Relaxation rate of a kinetically constrained three-state chain

In equilibrium the sites of an infinite chain independently hold 0, 1 or 2, with probabilities 1/3, 1/3 and 1/3. Site i is redrawn at rate 1 in the surroundings 0·2, 1·1, 1·2, 2·1, 2·2 and at rate 2 in the surroundings 0·1 (the dot is site i), and is frozen otherwise. Bound the generator's gap Δ.

All bounds are rounded outwards (lower ones down, upper ones up). The percentage width comes from the printed bounds.

Minus the generator is H = Σhᵢ, where hᵢ = g(1 − average over site i), and the rate g depends on the context, which is written with a dot for that site. A site with 1 on its right is always mobile, so that string can spread to free any site, and only constants are invariant.

On 2 free sites (in parentheses) between fixed ones, the slowest blocks of H are
1(00,01,02,10,11,12,20,21,22)1 (and 1 more with this spectrum): [[4,−2,−2,0,0,0,0,0,0], [−2,6,−2,0,−1,0,0,−1,0], [−2,−2,6,0,0,−1,0,0,−1], [0,0,0,2,−1,−1,0,0,0], [0,−1,0,−1,4,−1,0,−1,0], [0,0,−1,−1,−1,4,0,0,−1], [0,0,0,0,0,0,2,−1,−1], [0,−1,0,0,−1,0,−1,4,−1], [0,0,−1,0,0,−1,−1,−1,4]]/3, characteristic polynomial x(x − 2)(3x² − 6x + 2)(3x² − 12x + 10)(9x³ − 36x² + 40x − 12), eigenvalues 0, (3 − √3)/3, 0.489, 1.16, (6 − √6)/3, …
1(00,01,02,10,11,12,20,21,22)2 (and 1 more with this spectrum): [[2,−1,−1,0,0,0,0,0,0], [−1,4,−1,0,−1,0,0,−1,0], [−1,−1,4,0,0,−1,0,0,−1], [0,0,0,2,−1,−1,0,0,0], [0,−1,0,−1,4,−1,0,−1,0], [0,0,−1,−1,−1,4,0,0,−1], [0,0,0,0,0,0,2,−1,−1], [0,−1,0,0,−1,0,−1,4,−1], [0,0,−1,0,0,−1,−1,−1,4]]/3, characteristic polynomial x(x − 1)²(x − 2)²(3x² − 6x + 2)², eigenvalues 0, (3 − √3)/3 (×2), 1 (×2), (3 + √3)/3 (×2), 2 (×2)

A short certificate, checked exactly, is M = 0.17{h₁,h₂} + 0.65{h₂,h₃} + 0.18{h₃,h₄} + 0.45{h₁,h₃} + 0.55{h₂,h₄} + {h₁,h₄} + ΣᵢΣ_P aᵢ(P) g(P) Pᵢ ≥ 0, where h = Σg(P) P, with one projector P for each context:
context | g | a₁, a₂, a₃, a₄ | g − Σa
0·1 | 2 | 0.18, 0.8, 0.78, 0.16 | 0.08
0·2 | 1 | 0.05, 0.4, 0.39, 0.08 | 0.08
1·1 | 1 | 0.07, 0.35, 0.45, 0.05 | 0.08
1·2 | 1 | 0.1, 0.4, 0.38, 0.04 | 0.08
2·1 | 1 | 0.07, 0.36, 0.4, 0.09 | 0.08
2·2 | 1 | 0.1, 0.4, 0.39, 0.03 | 0.08
The anticommutators have total weight 1 at each distance up to 3, as in H², and farther terms commute and have products ≥ 0. So the translates of M add up to at most H² − 0.08H, and Δ ≥ 0.08.

Upper bounds. A test function Σₓe^(ikx)uₓ gives Δ ≤ f/S, its Dirichlet form over its variance, per site. Below, [w] is 1 where the string w occurs and 0 elsewhere. For u = [000] at k = 0, f sums probability × rate × |change|² over one direction of each move that contributes: 00(1→0)1 1/81 × 2/3 × 1; 00(1→0)2 1/81 × 1/3 × 1; 00(2→0)1 1/81 × 2/3 × 1; 00(2→0)2 1/81 × 1/3 × 1. S is the Fourier sum of the covariances at all distances. The best few distinct bounds from each length of string, with k the best multiple of π/2 or π/3 for each u:
u | mean | covariance at distance 0, 1, … | k | S | f | Δ ≤
[0] | 1/3 | 2/9 | 0 | 2/9 | 14/81 | 7/9
[00] | 1/9 | 8/81, 2/81 | 0 | 4/27 | 2/27 | 1/2
[10] | 1/9 | 8/81, −1/81 | π | 10/81 | 4/81 | 2/5
[000] | 1/27 | 26/729, 8/729, 2/729 | 0 | 46/729 | 2/81 | 9/23
[100] | 1/27 | 26/729, −1/729, −1/729 | π/2 | 28/729 | 2/81 | 9/14
Optimizing u on 1, 2, 3, 4, 5 sites (2, 6, 18, 54, 162 parameters, 0.2 s) gives Δ ≤ 7/9, 0.344, 0.272, 0.231, 0.210 at k = 0, π, π, π, π.

Lower bounds. Let εₘ be the least nonzero level of m consecutive terms with the worst fixed boundary. Terms more than 1 apart commute, so their products are ≥ 0, and ‖h‖ ≤ 2. Squaring the block and adding its translates, as Knabe did, then gives Δ ≥ (mεₘ − 2)/(m − 1), which no length below makes positive. More flexibly, a semidefinite program makes Σᵢⱼhᵢhⱼ/(m − |i − j|) − γΣhᵢ/m + Y⊗1 − 1⊗Y ≥ 0 on the block, where Y acts on the excited states of m − 1 terms, within each class of strings that they connect. Over all translates Y cancels and only distant products are missing, so H² ≥ γH and Δ ≥ γ.
m | largest matrix | εₘ ≥ | that boundary | unknowns in Y | γ | seconds
2 | 9 | 0.4226 | 1…1 | 18 | fails (≈ −0.22) | 0.03
3 | 27 | 0.2661 | 1…2 | 234 | 0.0920 | 0.2
4 | 81 | 0.2286 | 1…2 | 2340 | 0.133 | 7
5 | 243 | 0.2071 | 1…2 | – | not run | 0.3

What mattered at m = 3. Each version of that inequality is limited by a worst block state (uncertified), whose products at distance 0, 1, … add up to about the best γ, in units of its energy. With Y = 0 it has 24, 57, 19% of its energy on successive terms, whereas Y forces equal shares.
version | % of its energy in the leading contexts | products by distance | γ
Y = 0 | 0·1: 49, 0·2: 30, 1·1: 6, 2·1: 6, the rest: 9 | 1.493, −1.681, 0.072 | none
no products beyond distance 1 | 0·1: 37, 0·2: 33, 2·1: 8, 2·2: 8, the rest: 14 | 1.372, −1.556 | none
full | 0·2: 45, 0·1: 40, 1·1: 5, 1·2: 5, the rest: 5 | 1.4031, −1.3865, 0.0754 | 0.0920

So 0.133 ≤ Δ ≤ 0.210, a width of 37% of the upper bound.